Temple's bound with a proved gap for an acyclic C₇H₉ radical in the Hubbard model

The molecule is C₇H₉, with the SMILES [CH2]C(=C)C=CC=C. Its seven carbons, numbered in that order, have one π orbital each, and the six bonds are 1–2–3, 4–5–6–7 and 2–4. The Hamiltonian is H = −t Σ hᵢⱼ + U Σ nᵢ↑nᵢ↓, where hᵢⱼ = Σσ (c†ᵢσ cⱼσ + h.c.) hops along a bond. Here t = 1 and U = 1, so energies are in units of t.

With seven π electrons and total spin 1/2, this finite lattice model has 784 multiplets, with energies E₀ ≤ E₁ ≤ …. We bound E₀ from both sides, using only products of the Hamiltonian with vectors.

Bounds are rounded outwards: lower ones (including Temple's ρ) down, and upper ones (the mean energies) up. Differences and percentages come from the printed numbers.

Temple's inequality says that a state with mean energy m and variance σ² gives E₀ ≥ m − σ²/(ρ − m), provided that m < ρ ≤ E₁. It follows from ⟨(H − E₀)(H − ρ)⟩ ≥ 0. A Ritz value for E₁ is an upper bound, so it can't serve as ρ. But the repulsion is positive, so no level Eⱼ falls as U grows, and at U = 0 all are known. The Hückel levels are ±1.93185, ±1.41421, ±0.51764 and 0. Listing their occupations from the lowest up, the free doublets begin:

level | occupations | energy
E₀ | 2221 | −7.72740
E₁–E₂ | 22201, 2212 | −7.20976
E₃–E₄ | 22111 | −6.69212
E₅–E₆ | 222001, 2122 | −6.31319
E₇–E₈ | 22102, 22021 | −6.17448
E₉–E₁₄ | 2220001, 221101, 21211, … | −5.79555
E₁₅ | 22012 | −5.65684
E₁₆–E₂₅ | 2211001, 221011, 220201, … | −5.27791
E₂₆–E₂₇ | 212101 | −4.89898

The free E₁ gives ρ = −7.210, but at U = 1 the best trial state has m = −6.2561789, which is above it. So start from E₂₆ ≥ −4.899 and raise U in steps, with the start and the steps planned from the numerical low spectrum up to the final U. Eⱼ ≥ x means that at most j levels lie below x, so finding i of them in a window under x leaves at most j − i below the window, there and at all larger U. Residuals verify each value to 10⁻⁴ (0.03 s in all, without the planning).

U | known | eigenvalues found below that | conclusion
0.15 | E₂₆ ≥ −4.899 | −4.9290, −4.9814, −4.9874, −4.9992, −4.9999, −5.0116, −5.0132, −5.0261, −5.0376, −5.0487 | E₁₆ ≥ −5.049
0.35 | E₁₆ ≥ −5.049 | −5.1033, −5.1405, −5.1561, −5.1848, −5.2011, −5.2538, −5.2801 | E₉ ≥ −5.281
0.45 | E₉ ≥ −5.281 | −5.3366, −5.4220, −5.4788, −5.5647 | E₅ ≥ −5.565
0.6 | E₅ ≥ −5.565 | −5.6351 | E₄ ≥ −5.636
0.7 | E₄ ≥ −5.636 | −5.66993 | E₃ ≥ −5.671
0.8 | E₃ ≥ −5.671 | −5.7436 | E₂ ≥ −5.744
0.9 | E₂ ≥ −5.744 | −5.77091 | E₁ ≥ −5.772

So ρ = −5.772 is valid at U = 1, whereas such a chain from E₁₅ or E₁₆ is estimated to end near −6.22 or −6.14. The trial states are Lanczos vectors grown from the free ground doublet, which has Σ⟨nᵢ↑nᵢ↓⟩ = 2×0.1875 + 5×0.2500 = 1.6250, and so m ≈ −7.72740 + 1×1.6250. The tridiagonal matrix begins with −6.10, −1.41, −0.45, 1.89, 2.01 on its diagonal and 0.78, 1.96, 2.86, 3.81 beside it. Lehmann's bound is Temple's for the vector of the same Krylov space that makes it highest. Widths are shares of the 0.154 that m gains in all.

Lanczos steps | m ≥ E₀ | σ² | ρ − m | Temple | width | Lehmann | width
0 | −6.102 | 0.609 | 0.330 | −7.95 | 1200% | −7.95 | 1200%
1 | −6.228 | 0.0987 | 0.456 | −6.45 | 144% | −6.42 | 125%
2 | −6.248 | 0.0315 | 0.476 | −6.315 | 44% | −6.296 | 31%
3 | −6.253 | 0.0107 | 0.481 | −6.276 | 15% | −6.268 | 9.7%
4 | −6.25499 | 0.00393 | 0.48299 | −6.2632 | 5.3% | −6.2600 | 3.3%
6 | −6.25590 | 0.000922 | 0.48390 | −6.2579 | 1.3% | −6.25678 | 0.57%
8 | −6.25615 | 0.000143 | 0.48415 | −6.25645 | 0.19% | −6.25631 | 0.10%
10 | −6.2561789 | 0.000011 | 0.4841789 | −6.256202 | 0.015% | −6.256194 | 0.0098%

Taking E₀ ≈ −6.2561789, after one step the upper bound is off by 0.028 and Temple's by 0.19. The inequality allows the admixed states to sit at ρ, 0.484 above E₀, while their typical excitation energy σ²/(m − E₀) is 0.0987/0.028 ≈ 3.5. The numerical E₁ ≈ −5.629 in place of ρ would narrow Temple's last bracket by a factor of 1.30. Temple's last bound is −6.256202, and Lehmann's best gives −6.256194 ≤ E₀ ≤ −6.2561789. This doublet is nondegenerate, with the next at least 0.4841789 higher.